At which order in the interaction does each density-matrix bound fail? S-tetrazine (C₂H₂N₄), (6e, 6o)

The model geometry is planar D2h, with these bond lengths in Å: C1–N1, C1–N4, C2–N2, C2–N3 1.33; N1–N2, N3–N4 1.31; C1–H1, C2–H2 1.09. Angle: N2–N1–C1 117°. H is the Coulomb Hamiltonian of 6 electrons in the 6 active orbitals of a ¹Ag CASSCF/cc-pVDZ solution, with 18 inner orbitals (6 ag, 3 b₃g, 5 b₁u, 4 b₂u) kept full. The orbitals listed are the canonical Hartree–Fock orbitals of this H. This finite model is defined by its integrals in double precision, and its lower bounds say nothing about the continuum.

Orbitals (D2h labels; main atomic weights):
1 (b₃u): π(C–N, N–N); N 2p 70%, C 2p 30%
2 (b₁g): π(N–N); N 2p 99%
3 (b₂g): π(C–N); C 2p 63%, N 2p 37%
4 (au): π*(N–N); N 2p 99%
5 (b₃u): π*(C–N); C 2p 70%, N 2p 30%
6 (b₂g): π*(C–N, N–N); N 2p 63%, C 2p 37%

The determinant Φ with occupations |222000⟩ lies at −294.6159 hartree. E is H's lowest singlet eigenvalue, in millihartree (mEh) from there, and −E will be called the correlation energy. Now let F be Φ's Fock operator and H(λ) = F + λ(H − F), with integrals again in double precision. E(λ) is its lowest singlet eigenvalue minus ⟨Φ|H(λ)|Φ⟩. How do the lower bounds on E(λ)/λ² depend on λ?

Energy bounds are rounded outwards (lower ones down, upper ones up). The gaps and percentages that follow come from the printed numbers.

⟨H⟩ is linear in the one- and two-electron density matrices (the moments), so its minimum under conditions that every state obeys is a lower bound, here certified in interval arithmetic. The minimizing moments are called the optimum. With annihilators a, occupations n = a†a and their total N, ⟨B†B⟩ ≥ 0 for any linear combination B of monomials aa (D), a†a† (Q) or a†a (G). For aaa (T1) or a†aa (T2), the three-electron terms cancel in ⟨B†B + BB†⟩ ≥ 0. The moments are spin-invariant, and obey the sum rules ⟨X(N − 6)⟩ = ⟨XS_z⟩ = 0 for X = 1 or a†a.

The orbital energies are −649, −497, −433, 75, 127, 366 mEh. As λ → 0, E/λ² tends to the MP2 energy. In it, moving electrons i,j → a,b gives −c(x² + y² − xy)/Δ, with the repulsion integrals x = (i,a|j,b) and y = (i,b|j,a), the rise Δ in orbital energies, and c = 1, 2 or 4 orderings of the indices. The largest terms are:
2,3 → 4,5: (2,4|3,5) = −8 and (2,5|3,4) = 56, so −4×(8² + 56² + 8×56)/1132 = −12.9
2,2 → 4,4: (2,4|2,4) = 99, so −99²/1144 = −8.6
1,2 → 4,6: (1,4|2,6) = −59 and (1,6|2,4) = −47, so −4×(59² + 47² − 59×47)/1587 = −7.4
3,3 → 5,5: (3,5|3,5) = 77, so −77²/1120 = −5.3
1,3 → 5,6: (1,5|3,6) = −49 and (1,6|3,5) = −36, so −4×(49² + 36² − 49×36)/1575 = −4.9
3,3 → 4,4: (3,4|3,4) = 69, so −69²/1016 = −4.7
1,1 → 4,4: (1,4|1,4) = 63, so −63²/1448 = −2.7
From unrounded integrals, all terms add up to −55.09 (uncertified).

Bounds on E/λ², from above by the numerically exact full-CI state Ψ, with each gap as a share of that correlation energy. Pauli caps each spin orbital at one electron, and – was not solved. At λ = 2, the lowest state is no longer one that resembles Φ.
λ | weight of Φ | upper | D+Pauli | DQ | DG | DQG | DQG+T1 | DQG+T1+T2
1/32 | 0.99996 | −55.743 | −27519 (49268%) | −180.5 (224%) | −65.44 (17%) | −63.15 (13%) | −56.339 (1.1%) | –
1/16 | 0.99982 | −56.417 | −13960 (24644%) | −180.9 (221%) | −66.33 (18%) | −63.90 (13%) | −57.013 (1.1%) | –
1/8 | 0.9993 | −57.8335 | −7184 (12322%) | −181.7 (214%) | −68.19 (18%) | −65.50 (13%) | −58.434 (1.0%) | −57.8347 (0.0021%)
1/4 | 0.9967 | −60.9688 | −3802 (6136%) | −184.0 (202%) | −72.33 (19%) | −69.23 (14%) | −61.622 (1.1%) | −60.9758 (0.011%)
1/2 | 0.9830 | −68.8560 | −2123 (2983%) | −192.0 (179%) | −82.79 (20%) | −79.07 (15%) | −69.865 (1.5%) | −68.9139 (0.084%)
1 | 0.862 | −97.421 | −1316 (1251%) | −485 (398%) | −116.83 (20%) | −112.93 (16%) | −101.17 (3.8%) | −98.081 (0.68%)
2 | 0.001 | −236.072 | −885 (275%) | −780 (230%) | −239.37 (1.4%) | −239.05 (1.3%) | −236.620 (0.23%) | −236.320 (0.11%)
−1/2 | 0.9920 | −46.7740 | −2276 (4766%) | −182.0 (289%) | −54.55 (17%) | −53.61 (15%) | −47.708 (2.0%) | −46.8000 (0.056%)
−1 | 0.975 | −41.0807 | −1349 (3184%) | −199.5 (386%) | −49.59 (21%) | −47.92 (17%) | −42.626 (3.8%) | −41.2016 (0.29%)
seconds at λ = 1 | – | – | 0.02 | 0.03 | 0.05 | 0.05 | 0.09 | 0.3

If a gap in E goes as λᵖ, then doubling λ multiplies the gap in E/λ² by 2ᵖ⁻².
conditions | λ | p
D+Pauli | 1/32 to 1/16 | 2 + log₂(13903.583/27463.257) = 1.0
DQ | 1/32 to 1/16 | 2 + log₂(124.483/124.757) = 2.0
DG | 1/32 to 1/16 | 2 + log₂(9.913/9.697) = 2.0
DQG | 1/32 to 1/16 | 2 + log₂(7.483/7.407) = 2.0
DQG+T1 | 1/32 to 1/16 | 2 + log₂(0.596/0.596) = 2.0
DQG+T1+T2 | 1/4 to 1/2 | 2 + log₂(0.0579/0.0070) = 5.0
To judge by these couplings: D+Pauli fails already at first order; DQ, DG, DQG and DQG+T1 get the second-order (MP2) term wrong; DQG+T1+T2 has an error that falls much faster than λ².

An eigenvalue is the least value of a condition's mean square over B with coefficients of norm 1. These are uncertified, like the moments below (– if above −10⁻⁵).
λ | 1/8 | 1/4 | 1/2 | 1 | 2 | −1/2 | −1
G at the DQ optimum | −0.0044 | −0.018 | −0.073 | −2.0 | −2.0 | −0.075 | −0.36
T1 at the DQG optimum | −0.00014 | −0.00062 | −0.0028 | −0.016 | −0.16 | −0.0014 | −0.0033
T2 at the DQG optimum | −0.00024 | −0.0011 | −0.0052 | −0.023 | −0.22 | −0.0022 | −0.0047

At λ = 1/4, the DQ optimum violates G, for example on orbitals 4 [π*(N–N)] and 5 [π*(C–N)]. Take B₁ = a†₄↑a₅↑ and B₂ = a†₅↓a₄↓.
rounded mean of | Ψ | DQ
B₁†B₁ = (1−n₄↑)n₅↑ = n₅↑ − n₄↑n₅↑ | 0.001 | −0.001
B₂†B₂ = n₄↓(1−n₅↓) = n₄↓ − n₄↓n₅↓ | 0.001 | −0.001
B₁†B₂ = a†₅↑a₄↑a†₅↓a₄↓ = a†₅↑a†₅↓a₄↓a₄↑ | 0.001 | 0.004
The last column's −0.001 for B₁ is already impossible, and the cross term makes it worse. For B = B₁ − B₂, ⟨B†B⟩ = −0.001 − 0.001 − 2×0.004 = −0.010, against 0.000 in Ψ.

At λ = 1/4, the DQG optimum violates T1, for example on orbitals 1 [π(C–N, N–N)], 4 [π*(N–N)] and 5 [π*(C–N)]. Take B₁ = a₄↓a₄↑a₁↑ and B₂ = a₅↓a₅↑a₁↑ (braces are anticommutators).
rounded mean of | Ψ | DQG
{B₁†, B₁} = n₁↑n₄↑n₄↓ + (1−n₁↑)(1−n₄↑)(1−n₄↓) = 1 − n₁↑ − n₄↑ − n₄↓ + n₁↑n₄↑ + n₁↑n₄↓ + n₄↑n₄↓ | 0.0011 | 0.0005
{B₂†, B₂} = n₁↑n₅↑n₅↓ + (1−n₁↑)(1−n₅↑)(1−n₅↓) | 0.0009 | 0.0001
{B₁†, B₂} = [n₁↑ + (1−n₁↑)]a†₄↑a†₄↓a₅↓a₅↑ = a†₄↑a†₄↓a₅↓a₅↑ | 0.0007 | 0.0008
In the last column the cross term's size exceeds the Cauchy–Schwarz limit √(0.0005×0.0001) = 0.0002. For B = B₁ − B₂, ⟨B†B + BB†⟩ = 0.0005 + 0.0001 − 2×0.0008 = −0.0010, against 0.0006 in Ψ.

At λ = 1/4, the DQG optimum violates T2, for example on orbitals 1 [π(C–N, N–N)], 2 [π(N–N)], 3 [π(C–N)], 4 [π*(N–N)] and 5 [π*(C–N)]. Take B₁ = a†₂↓a₄↑a₁↑ and B₂ = a†₃↓a₅↑a₁↑.
rounded mean of | Ψ | DQG
{B₁†, B₁} = n₁↑(1−n₂↓)n₄↑ + (1−n₁↑)n₂↓(1−n₄↑) = n₂↓ − n₁↑n₂↓ + n₁↑n₄↑ − n₂↓n₄↑ | 0.00106 | 0.00049
{B₂†, B₂} = n₁↑(1−n₃↓)n₅↑ + (1−n₁↑)n₃↓(1−n₅↑) | 0.00096 | 0.00031
{B₁†, B₂} = −[n₁↑ + (1−n₁↑)]a†₃↓a†₄↑a₅↑a₂↓ = −a†₃↓a†₄↑a₅↑a₂↓ | 0.00074 | 0.00078
In the last column the cross term's size exceeds the Cauchy–Schwarz limit √(0.00049×0.00031) = 0.00039. For B = B₁ − B₂, ⟨B†B + BB†⟩ = 0.00049 + 0.00031 − 2×0.00078 = −0.00076, against 0.00054 in Ψ.

At λ = 2, the DQ optimum violates G, for example on orbitals 1 [π(C–N, N–N)], 3 [π(C–N)], 5 [π*(C–N)] and 6 [π*(C–N, N–N)]. Take B₁ = a†₁↑a₆↓ and B₂ = a†₃↑a₅↓.
rounded mean of | Ψ | DQ
B₁†B₁ = (1−n₁↑)n₆↓ = n₆↓ − n₁↑n₆↓ | 0.162 | 0.008
B₂†B₂ = (1−n₃↑)n₅↓ = n₅↓ − n₃↑n₅↓ | 0.387 | 0.008
B₁†B₂ = a†₆↓a₁↑a†₃↑a₅↓ = −a†₃↑a†₆↓a₅↓a₁↑ | −0.098 | −0.708
In the last column the cross term's size exceeds the Cauchy–Schwarz limit √(0.008×0.008) = 0.008. For B = B₁ + B₂, ⟨B†B⟩ = 0.008 + 0.008 − 2×0.708 = −1.400, against 0.353 in Ψ.

At λ = −1, the DG optimum violates Q, for example on orbitals 3 [π(C–N)], 4 [π*(N–N)] and 5 [π*(C–N)]. Take B₁ = a†₅↑a†₅↓, B₂ = a†₄↑a†₄↓ and B₃ = a†₃↑a†₃↓.
rounded mean of | Ψ | DG
B₁†B₁ = (1−n₅↑)(1−n₅↓) = 1 − n₅↑ − n₅↓ + n₅↑n₅↓ | 0.9870 | 0.9846
B₂†B₂ = (1−n₄↑)(1−n₄↓) = 1 − n₄↑ − n₄↓ + n₄↑n₄↓ | 0.9829 | 0.9824
B₃†B₃ = (1−n₃↑)(1−n₃↓) = 1 − n₃↑ − n₃↓ + n₃↑n₃↓ | 0.0069 | 0.0050
B₁†B₂ = a₅↓a₅↑a†₄↑a†₄↓ = a†₄↑a†₄↓a₅↓a₅↑ | 0.0064 | 0.0066
B₁†B₃ = a₅↓a₅↑a†₃↑a†₃↓ = a†₃↑a†₃↓a₅↓a₅↑ | 0.0480 | 0.0439
B₂†B₃ = a₄↓a₄↑a†₃↑a†₃↓ = a†₃↑a†₃↓a₄↓a₄↑ | 0.0598 | 0.0724
For B = B₁ + B₂ − 14B₃, the last column gives ⟨B†B⟩ = 0.9846 + 0.9824 + 196×0.0050 + 2×0.0066 − 28×0.0439 − 28×0.0724 = −0.2962, against 0.3167 in Ψ.

The DQ gap is 20 times the DG gap with repulsion (λ = 1), and 19 times it with attraction (λ = −1).